Finite-size gap criteria for a qutrit chain with a matrix-product ground state

On an infinite chain with the states |0⟩, |1⟩, |2⟩, Ω has amplitudes ⋯A(s₁)A(s₂)⋯, where
A(0) = [[1,0], [0,2]]
A(1) = [[1,0], [0,−1]]
A(2) = [[0,2], [1,0]]
In H = Σhᵢ, each h projects 2 adjacent sites on the kernel of their density matrix in Ω. Bound the bulk gap Δ.

All bounds are rounded outwards (lower ones down, upper ones up). The percentage width comes from the printed bounds, as does the percentage after “at least”, which is rounded down.

The entries of A(s₁)A(s₂) give the 2-site states that occur in Ω:
(1,1): |00⟩ + |01⟩ + |10⟩ + |11⟩ + 2|22⟩
(1,2): 2|02⟩ + 2|12⟩ + 4|20⟩ − 2|21⟩
(2,1): 2|02⟩ − |12⟩ + |20⟩ + |21⟩
(2,2): 4|00⟩ − 2|01⟩ − 2|10⟩ + |11⟩ + 2|22⟩
They span 4 of 9 dimensions. Products of length 2 span all 2×2 matrices and 3 sites have exactly 4 zero-energy states. So on any longer stretch those differ only by their end indices, and Ω is the infinite chain's only one. The range of h is the orthogonal complement, spanned by these orthogonal vectors (squared norms in brackets):
φ₁ = |01⟩ − |10⟩ (2); φ₂ = 2|11⟩ − |22⟩ (5); φ₃ = 10|00⟩ + 5|01⟩ + 5|10⟩ − 4|11⟩ − 8|22⟩ (230)
φ₄ = |12⟩ + |21⟩ (2); φ₅ = 2|02⟩ + |12⟩ − 2|20⟩ − |21⟩ (10)

H² is H plus anticommutators, and only those of overlapping terms can be negative. Projectors obey {h₁,h₂} ≥ −c(h₁ + h₂), where c² is the largest eigenvalue x < 1 of h₁h₂. Its distinct blocks with such an x above 0, with the inner products of the unnormalized vectors:
φ₁|0⟩, φ₁|1⟩, φ₂|0⟩, φ₂|1⟩, φ₃|0⟩, φ₃|1⟩, φ₄|2⟩, φ₅|2⟩ against |0⟩φ₁, |1⟩φ₁, |0⟩φ₂, |1⟩φ₂, |0⟩φ₃, |1⟩φ₃, |2⟩φ₄, |2⟩φ₅: [[−1,0,0,0,5,−10,0,0], [0,−1,2,0,−4,−5,0,0], [0,−2,0,0,0,10,0,2], [0,0,0,4,0,−8,−1,1], [−5,4,0,0,125,30,0,16], [10,5,10,−8,30,41,−8,8], [0,0,0,−1,0,−8,1,1], [0,0,−2,−1,−16,−8,−1,−5]]; (x − 1)⁴(6996025x⁴ − 6049115x³ + 1452481x² − 89616x + 36) = 0; x = 0.5016
φ₁|2⟩, φ₂|2⟩, φ₃|2⟩, φ₄|0⟩, φ₄|1⟩, φ₅|0⟩, φ₅|1⟩ against |2⟩φ₁, |2⟩φ₂, |2⟩φ₃, |0⟩φ₄, |1⟩φ₄, |0⟩φ₅, |1⟩φ₅: [[0,0,0,1,0,1,−2], [0,1,8,0,2,0,2], [0,8,64,5,−4,25,6], [−1,0,5,0,0,0,−2], [0,2,−4,0,1,0,−1], [1,0,−25,0,0,−4,−2], [−2,−2,−6,2,1,−2,−1]]; (x − 1)³(330625x⁴ − 311375x³ + 79075x² − 4134x + 9) = 0; x = 0.5446
So c ≤ 0.738: H² ≥ (1 − 2c)H has coefficient −0.476 and fails.

Finite-size criteria. Let εₘ be the least nonzero level of m consecutive terms. Here ε₅ ≥ 0.1671, so for weights wⱼ the translates of (Σwⱼhⱼ)² sum to at least ε₅(Σwⱼ)²H/5, by Cauchy–Schwarz. That sum counts the products of terms n apart with weight qₙ = Σwⱼwⱼ₊ₙ. Compared with q₁H², it lacks only products of commuting terms, which are ≥ 0, and h² = h bounds its excess.
Knabe's flat weights: w = (1, 1, 1, 1, 1), q = (5, 4, 3, 2, 1), so 4H² + H ≥ (5²/5)·0.1671H, which is empty unless ε₅ > 1/5.
Gosset and Mozgunov's j(m + 1 − j): w = (5, 8, 9, 8, 5), q = (259, 224, 154, 80, 25), so 224H² + 35H ≥ (35²/5)·0.1671H, and Δ ≥ 0.0265.

The transfer map E(X) = ΣA(s)XA(s)ᵀ is [[2,4], [1,5]] on X₁₁,X₂₂ and [[1,2], [2,1]] on X₁₂,X₂₁. From (x + 1)(x − 1)(x − 3)(x − 6) = 0 its top eigenvalue is λ = 6, with left eigenvector L = diag(1, 4) and right R = diag(1, 1). The next in modulus is 3, so the correlation length is 1.44.

Upper bound. Superpose, with phases zˣ = e^(ikx), the states in which site x has B in place of A, where B(0) = 4e₁₂, B(1) = −2e₁₂ + 3e₂₁, B(2) = 4e₂₂ in matrix units eᵢⱼ. A term of H feels only the copies with B under it, and each φ contributes:
φ | N = ⟨φ|BA + zAB⟩ | tr(N†LNR)/‖φ‖²
φ₁ | −6ze₁₂ + (−3+6z)e₂₁ | 108 − 72 cos k
φ₂ | (4−12z)e₁₂ + (2−6z)e₂₁ | 64 − (192/5) cos k
φ₃ | (32−6z)e₁₂ + (−29+42z)e₂₁ | 1148/23 − (5064/115) cos k
φ₄ | (−2+6z)e₁₁ + (2−6z)e₂₂ | 100 − 60 cos k
φ₅ | (6−6z)e₁₁ + (−6+6z)e₂₂ | 36 − 36 cos k
The sum 8232/23 − (5760/23) cos k, over λ²tr(LR) = 180, is the energy per site: 206/345 at k = 0. Copies 0,1,2,3 sites apart overlap by 4, 4/15, 17/90, 23/270, and the Fourier sum of all overlaps is the squared norm per site, 184/35. So Δ ≤ 0.114. The single mode Σₓe^(ikx)(Oₓ − ⟨O⟩)Ω with O = |0⟩⟨2| and k = 0 gives 238/667. Optimizing B on 1, 2, 3, 4, 5 sites (8, 24, 72, 216, 648 parameters, 2 s) gives Δ ≤ 0.1136, 0.1126, 0.1124, 0.1123, 0.1123 at k = 0.

The lower bounds from each length follow, except Knabe's, which is never positive. A semidefinite program also finds a γ for which H² − γH splits into positive m-term pieces and positive distant products, so Δ ≥ γ.
m | largest matrix | εₘ ≥ | Gosset–Mozgunov | unknowns in the program | γ | seconds
2 | 14 | 0.2620 | none | 9 | fails (≈ −0.20) | 0.01
3 | 41 | 0.2199 | none | 144 | 0.102 | 0.05
4 | 122 | 0.1874 | none | 1521 | 0.1103 | 2
5 | 365 | 0.1671 | 0.0265 | – | not run | 0.1

So 0.1103 ≤ Δ ≤ 0.1123, a width of 1.8% of the upper bound. The level ε₅ exceeds Δ by at least 48%.

Multiplying A(1) by t and rebuilding h gives these brackets, from γ on 4 terms and B on 4 sites:
t | correlation length | Δ
1/3 | 3.66 | 0.00247 to 0.00434
1/2 | 2.97 | 0.0102 to 0.0133
1 | 1.44 | 0.110 to 0.113
2 | 1.23 | 0.181 to 0.189
3 | 2.26 | 0.0466 to 0.0719